A spin-1 Coulomb problem with Rashba coupling, in a Zeeman field

In effective atomic units, H = ½p² + 1.5(S_xp_y − S_yp_x) − S_z − 1/r, with spin-1 matrices S. Enclose E, the lowest level with J_z = L_z + S_z = 1 and even parity in z, in the 3D continuum.

Bounds, including intermediate ones, are rounded outwards (lower ones down, upper ones up). Gaps and percentages come from the printed numbers.

Without the attraction, H₀ has the lowest band ½p² − √((1.5p_y)² + (1.5p_x)² + 1²). At its minimum the spin makes an angle with the field whose cosine is 4/9, and the energy is E₀ = −1.5²/2 − 1²/4.5 = −97/72.

Absorbing the coupling into a matrix gauge field costs at most (2.25 + 2.25)/2, so the diamagnetic inequality gives E ≥ −0.5 − 2.25 − 1 = −3.75. Giving 0.2p² to the attraction puts its lowest level in this sector, n = 1, at −0.5/0.4. Then the band of H₀ − 0.2p² starts at −1.5²/1.2 − 0.6·1²/4.5 = −241/120. Together, E ≥ −3.2584. From above, the trial function e^(−λr) with nℓ, m, spin = 1s, 0, +1 has ⟨H⟩ = 0.5λ² − λ − 1, and λ = 1 gives E ≤ −1.5.

To prove E ≥ ε, show that H − ε has no negative eigenvalue. For a share t of the kinetic energy, write H − ε = [t(p² + λ²)/2 − 1/r] + W. The bracket is diagonal in the Sturmians, which are Coulomb functions with the common exponent λ and ⟨1/r⟩ = 1. Its entries are tλn − 1, with n = radial nodes + ℓ + 1, so only the first few are negative. If W ≥ 0, then W ≥ WP(PWP)⁻¹PW for any projector P (Aronszajn), and with P on a few Sturmians that leaves a finite matrix. For one function φ, with w = ⟨s, Wφ⟩ on each Sturmian s, the determinant changes sign, so that one negative eigenvalue is lifted, if ⟨φ, Wφ⟩ + Σw²/(tλn − 1) < 0. Sturmians left out of a table have w = 0.

Take t = 0.32, λ = 2.2 and ε = −2.59. Then the band of H₀ − 0.16p² starts at −1.5²/1.36 − 0.68·1²/4.5 ≥ −1.80553. That is at least ε + tλ²/2 = −1.8156, so W ≥ 0. For the single Sturmian φ with nℓ, m, spin = 1s, 0, +1,
  Wφ = [1.496/r + 0.17 + 1.5(S_xp_y − S_yp_x) − S_z]φ.
The table has each operator's element between s and φ at λ = 1. By scaling, w is their sum with the weights 0.17/2.2 ≈ 0.077273, 1.5 and −1/2.2 ≈ −0.45455, plus 1.496 for s = φ.
s (nℓ, m, spin) | overlap | S_xp_y − S_yp_x | S_z | w | tλn − 1 | w²/(tλn − 1)
1s, 0, +1 | 1 | 0 | 1 | 1.119 | −0.296 | −4.230
2s, 0, +1 | −√2/2 | 0 | −√2/2 | 0.2668 | 0.408 | 0.1745
2p, 1, 0 | 0 | −√2/2 | 0 | −1.061 | 0.408 | 2.759
The last column and ⟨φ, Wφ⟩ = 1.119 add up to −0.18 < 0. That lifts the bracket's only negative entry, so E ≥ −2.59.

A mixture φ = Σ c·s does better, at t = 0.29, λ = 2 and ε = −2.39. Then the band of H₀ − 0.145p² starts at −1.5²/1.42 − 0.71·1²/4.5 ≥ −1.74229. That covers ε + tλ²/2 = −1.81. With ⟨X⟩ for ⟨s, Xφ⟩ at λ = 2,
  w = ⟨s, Wφ⟩ = 1.42·n·c + 0.39⟨1⟩ + 1.5⟨S_xp_y − S_yp_x⟩ − ⟨S_z⟩.
s (nℓ, m, spin) | c | ⟨1⟩ | ⟨S_xp_y − S_yp_x⟩ | ⟨S_z⟩ | w | tλn − 1 | w²/(tλn − 1)
1s, 0, +1 | 15 | 7.854 | −2.828 | 7.854 | 12.27 | −0.42 | −358.5
2s, 0, +1 | −1 | −6.303 | 0 | −6.303 | 1.005 | 0.16 | 6.313
2p, 1, 0 | 4 | 4.00000 | −10.6066 | 0 | −2.990 | 0.16 | 55.88
3s, 0, +1 | 0 | 0.6124 | 1.633 | 0.6124 | 2.076 | 0.74 | 5.824
3p, 1, 0 | 0 | −2.000 | 1.000 | 0 | 0.7200 | 0.74 | 0.70
3d, 2, −1 | 0 | 0 | −5.657 | 0 | −8.486 | 0.74 | 97.31
3d, 0, +1 | 0 | 0 | −2.309 | 0 | −3.464 | 0.74 | 16.22
Here Σ cw = 171.1 and the last column sums to −176.3. Their total is negative, so E ≥ −2.39.

Now P takes all Sturmians with n ≤ N. The upper bound is Rayleigh–Ritz's in the same shells, with its own λ, and both are checked in interval arithmetic.
N | functions | λ | t | lower | upper | gap/binding | seconds, given λ
1 | 1 | 2.2 | 0.32 | −2.59 | −1.50 | 1.3 | 0.009
2 | 3 | 2 | 0.3 | −2.37 | −1.93 | 0.53 | 0.009
3 | 7 | 2 | 0.26 | −2.228 | −2.127 | 0.12 | 0.009
5 | 19 | 2 | 0.254 | −2.1852 | −2.1790 | 0.0074 | 0.01
7 | 37 | 2 | 0.254 | −2.18282 | −2.18247 | 4.2e-4 | 0.01
10 | 75 | 2 | 0.254 | −2.1826865 | −2.1826826 | 4.7e-6 | 0.02
14 | 147 | 2 | 0.25 | −2.1826849874 | −2.1826849790 | 1.0e-8 | 0.03
The binding energy obeys 0.8354627567 ≤ E₀ − E ≤ 0.8354627652, and relative gaps use its lower end. The earlier lower bounds fall short of the best upper one by 188% (diamagnetic inequality), 129% (shared kinetic energy), 49% (one-function projection) and 25% (mixture).

Perturbation theory from −1/2 adds −1 at first order, and −1.125 (ℓ = 1) at second order. Its total, −2.625, is below the best lower bound by 53% of the binding energy.

Keeping only the lowest angular momenta, at N = 7 and the same λ, with t searched afresh:
max ℓ | its weight in ψ at N = 14 (uncertified) | lower | upper
0 | 0.5914 | −2.58 | −1.49
1 | 0.2871 | −2.36 | −1.95
2 | 0.0988 | −2.219 | −2.146
3 | 0.0167 | −2.1925 | −2.1728
4 | 0.0048 | −2.1846 | −2.1806

The best Ritz function's moments (uncertified), with the first trial's in brackets, are ⟨1/r⟩ ≈ 1.32 (1.00), ⟨r⟩ ≈ 1.08 (1.50), ⟨S_xp_y − S_yp_x⟩ ≈ −1.24 (0) and ⟨S_z⟩ ≈ 0.596 (1.00).

Varying the Zeeman field:
Zeeman field | E₀ | binding at least | at most
0 | −1.125 | 0.65409 | 0.65410
0.5 | −85/72 | 0.74850 | 0.74851
1 | −97/72 | 0.83546 | 0.83547
2 | −145/72 | 0.89032 | 0.89035
4 | −4 | 0.70299 | 0.70300
So the binding energy isn't monotonic in it.

The sector's lowest level of H + gS_z is concave in g, and its slope is the mean ⟨S_z⟩. So the chords between lower bounds at ±g and E ≤ −2.1826849790 enclose that mean.
g | lower at g | lower at −g | mean ≥ | ≤
0.3 | −2.0192591796 | −2.3748593608 | 0.544 | 0.641
0.03 | −2.1649531708 | −2.2007043680 | 0.5910 | 0.6007
0.003 | −2.1808987690 | −2.1844740814 | 0.59540 | 0.59637